Weighted clusters for the spin-1/2 Heisenberg model in a field on the diamond-decorated tungsten carbide net, J = (1, 1), h = 0.6

Spins 1/2 sit on the infinite tungsten carbide net with every bond replaced by a bonded pair of sites, each joined to both its ends. Its 3D cell has 14 sites (A1, A2, B1 to B12), and B6(−1,0,−1) is B6 shifted by (−1,0,−1) cells. Each cell's 30 bonds form two symmetry classes:
class 1, J₁ = 1: A1–B1, A1–B2, A1–B3, A1–B4, A1–B5, A1–B6(−1,0,−1), A1–B7, A1–B8(−1,0,−1), A1–B9, A1–B10, A1–B11, A1–B12, A2–B1(0,−1,0), A2–B2, A2–B3, A2–B4(1,0,0), A2–B5(0,−1,0), A2–B6, A2–B7(0,−1,1), A2–B8, A2–B9(0,−1,1), A2–B10(0,0,1), A2–B11(1,0,0), A2–B12(0,0,1) (making a connected net)
class 2, J₂ = 1: B1–B5, B2–B3, B4–B11, B6–B8, B7–B9, B10–B12 (making dimers)
H = Σ J Sᵢ·Sⱼ − h Σ Sᶻᵢ counts each bond once, with h = 0.6 and ħ = 1. Bound the ground-state energy per site, e.

Bounds are rounded outwards (lower ones down, upper ones up), and the levels in the term-by-term sum down. Gaps and percentages come from the printed numbers.

Let c₁, c₂ be the means of ⟨S·S⟩ over each class and m(A), m(B) those of ⟨Sᶻ⟩ over each letter's sites. Then e = (12/7)c₁ + (3/7)c₂ − (3/35)m(A) − (18/35)m(B). Let each bond take the field 0.05 |J| from an A site and 0.2 |J| from a B site. One bond splits by its total Sᶻ, with levels −0.25 ± √0.255625, 0.125, 0.375 in class 1; −0.75, 0.25, 0.05, 0.45 in class 2. Term by term, e ≥ −(12/7) × 0.7556 − (3/7) × 0.75 > −1.6168.

Any state bounds e from above. These repeat a unit along the given cell vectors, perhaps with commuting or disjoint gates on top, so that interval arithmetic can evaluate them on the infinite lattice.
optimized unit | repeated by | e ≤
14 unentangled spins | (1,0,0) (0,1,0) (0,0,1) | −0.5357
14 spins with 30 commuting gates exp(−iθSᶻSᶻ), one a bond, in local axes | (1,0,0) (0,1,0) (0,0,1) | −0.6009
two 14-site clusters | (1,0,0) (0,1,0) (0,0,2) | −0.5757
two 14-site clusters joined by four 4-site gates | (1,2,0) (1,0,0) (0,0,1) | −0.5924

For Anderson's cluster bound, spread one cell's total couplings, 24 for c₁, 6 for c₂, −1.2 for m(A) and −7.2 for m(B), over the matching terms in a cluster, to make an operator W. Averaged over its symmetry copies, ⟨W⟩ = 14e in the ground state, so e ≥ λ/14 for its lowest eigenvalue λ. The weights can be tuned, and other terms added with weights that cancel over equivalent places, since neither changes that average. These are six of 46 clusters tried with tuned weights, each the best trade-off of bound and simplicity in its size range, except V, picked as a weaker contrast:
I, a triangle with two of its eleven neighbours: A1, B1, B5, B7, B9
II, a triangle with four of its eleven neighbours: A1, B1, B5, B2, B3, B4, B11
III, a triangle with six of its eleven neighbours: A1, B1, B5, B7, B9, B2, B3, B4, B11
IV, A1 with eleven of its twelve neighbours: A1, B1, B5, B7, B2, B11, B3, B4, B10, B8(−1,0,−1), B12, B6(−1,0,−1)
V, a class-2 bond with its two neighbours and eight further sites: B1, B5, A1, A2(0,1,0), B10, B12, B6(0,1,0), B8(0,1,0), B6(−1,0,−1), B8(−1,0,−1), B10(0,1,1), B12(0,1,1)
VI, a triangle with its eleven neighbours: A1, B1, B5, A2(0,1,0), B7, B9, B2, B3, B4, B11, B10, B12, B6(−1,0,−1), B8(−1,0,−1)

The table has certified lower bounds on e, with the number of free weights in brackets. The gap is from a row's best bound to the best trial state's energy, relative to that energy's magnitude, 0.6009.
cluster | sites | bonds by class | equal weights | tuned weights | added pair terms | added three-site terms | gap | seconds
I | 5 | 4+2 | −0.7417 | none free | none free | none free | 23% | <0.1
II | 7 | 6+3 | −0.6786 | none free | none free | none free | 13% | 0.3
III | 9 | 8+4 | −0.6453 | −0.6453 (6) | −0.6453 (18) | −0.6453 (57) | 7.4% | 1
IV | 12 | 11+5 | −0.6171 | −0.6171 (14) | −0.6171 (74) | not run | 2.7% | 1
V | 12 | 12+5 | −0.6722 | −0.6589 (3) | −0.6589 (7) | −0.6588 (16) | 9.6% | 5
VI | 14 | 14+6 | −0.6445 | −0.6072 (11) | −0.6072 (49) | not run | 1.0% | 13
On VI, tuned weights close 86% of the gap from −0.6445 and added pair terms none. The 9 sites of III beat the 12 of V by 0.0135.

Number the sites of VI from 1 to 14. Each row's terms share its weight evenly.
for | terms | equal weight | mean in a ground state of that W | tuned weight
c₁ | 1–2, 1–3 | 24/7 | −0.247 | 4.74
c₁ | 1–5, 1–6 | 24/7 | −0.292 | 3.63
c₁ | 1–7, 1–8, 1–9, 1–10 | 48/7 | −0.292 | 7.26
c₁ | 1–11, 1–12, 1–13, 1–14 | 48/7 | −0.292 | 7.26
c₁ | 2–4, 3–4 | 24/7 | −0.487 | 1.11
c₂ | 2–3 | 1 | 0.250 | 1.38
c₂ | 5–6 | 1 | 0.250 | 0.92
c₂ | 7–8, 9–10 | 2 | 0.250 | 1.85
c₂ | 11–12, 13–14 | 2 | 0.250 | 1.85
m(A) | 1 | −0.6 | −0.416 | −0.6
m(A) | 4 | −0.6 | −0.259 | −0.6
m(B) | 2, 3 | −1.2 | 0.375 | −6.77
m(B) | 5, 6 | −1.2 | 0.492 | −0.08
m(B) | 7, 8, 9, 10 | −2.4 | 0.492 | −0.18
m(B) | 11, 12, 13, 14 | −2.4 | 0.492 | −0.17
Equal weights let c₁ be −0.487 on 2–4 but −0.247 on the equivalent 1–2. Tuning gives these two terms the weights 0.56 and 2.4, and both means become −0.292 in a mixture of the tuned W's lowest states. For total Sᶻ = 4, 5, 6, 7, W's lowest levels are −8.4736, −8.5000, −8.5027, 3.3000, and no other sector goes below the least of them. With these rounded weights, interval Cholesky factorization proves W ≥ −8.5028, so e ≥ −0.6074. The table's −0.6072 comes from a separate certificate, with the weights tuned to seven decimals.

The best lower bound is the table's entry for VI with tuned weights, whose certificate isn't printed. So −0.6072 ≤ e ≤ −0.6009, which is 0.0652 to 0.0715 below the unentangled state's −0.5357. Diagonalizing 14 sites with periods (1,0,0) (0,1,0) (0,0,1) gives an uncertified −0.6071.
uncertified mean | optimum of cluster VI | best trial state | difference × coefficient in e
c₁ | −0.2917 | −0.2883 | 0.0058
c₂ | 0.2500 | 0.2500 | 0.0000
m(A) | −0.4167 | −0.4362 | 0.0017
m(B) | 0.4861 | 0.4888 | −0.0014
The last column adds up to 0.0061, which differs from cluster VI's gap of 0.0063 owing to rounding.

Retuning cluster IV, without added terms, at other values of h gives these bounds, beside its uncertified means:
h | e ≥ | c₁ | c₂ | m(A) | m(B)
0 | −0.4072 | −0.15 | −0.35 | −0.001 | 0.001
0.2 | −0.4719 | −0.30 | 0.25 | −0.41 | 0.49
0.4 | −0.5445 | −0.30 | 0.25 | −0.41 | 0.49
0.8 | −0.6897 | −0.30 | 0.25 | −0.41 | 0.49
1 | −0.7623 | −0.30 | 0.25 | −0.41 | 0.49
1.4 | −0.9077 | −0.29 | 0.25 | −0.40 | 0.49
Used as a trial state at another h, the original ground state has energy e + (−(1/7)m(A) − (6/7)m(B))(h − 0.6), which can't be below that row's bound. Since e ≤ −0.6009, h = 1.4 gives (1/7)m(A) + (6/7)m(B) ≤ (−0.9077 + 0.6009)/(−0.8) ≤ 0.384 and h = 0 gives (1/7)m(A) + (6/7)m(B) ≥ (−0.4072 + 0.6009)/0.6 ≥ 0.322.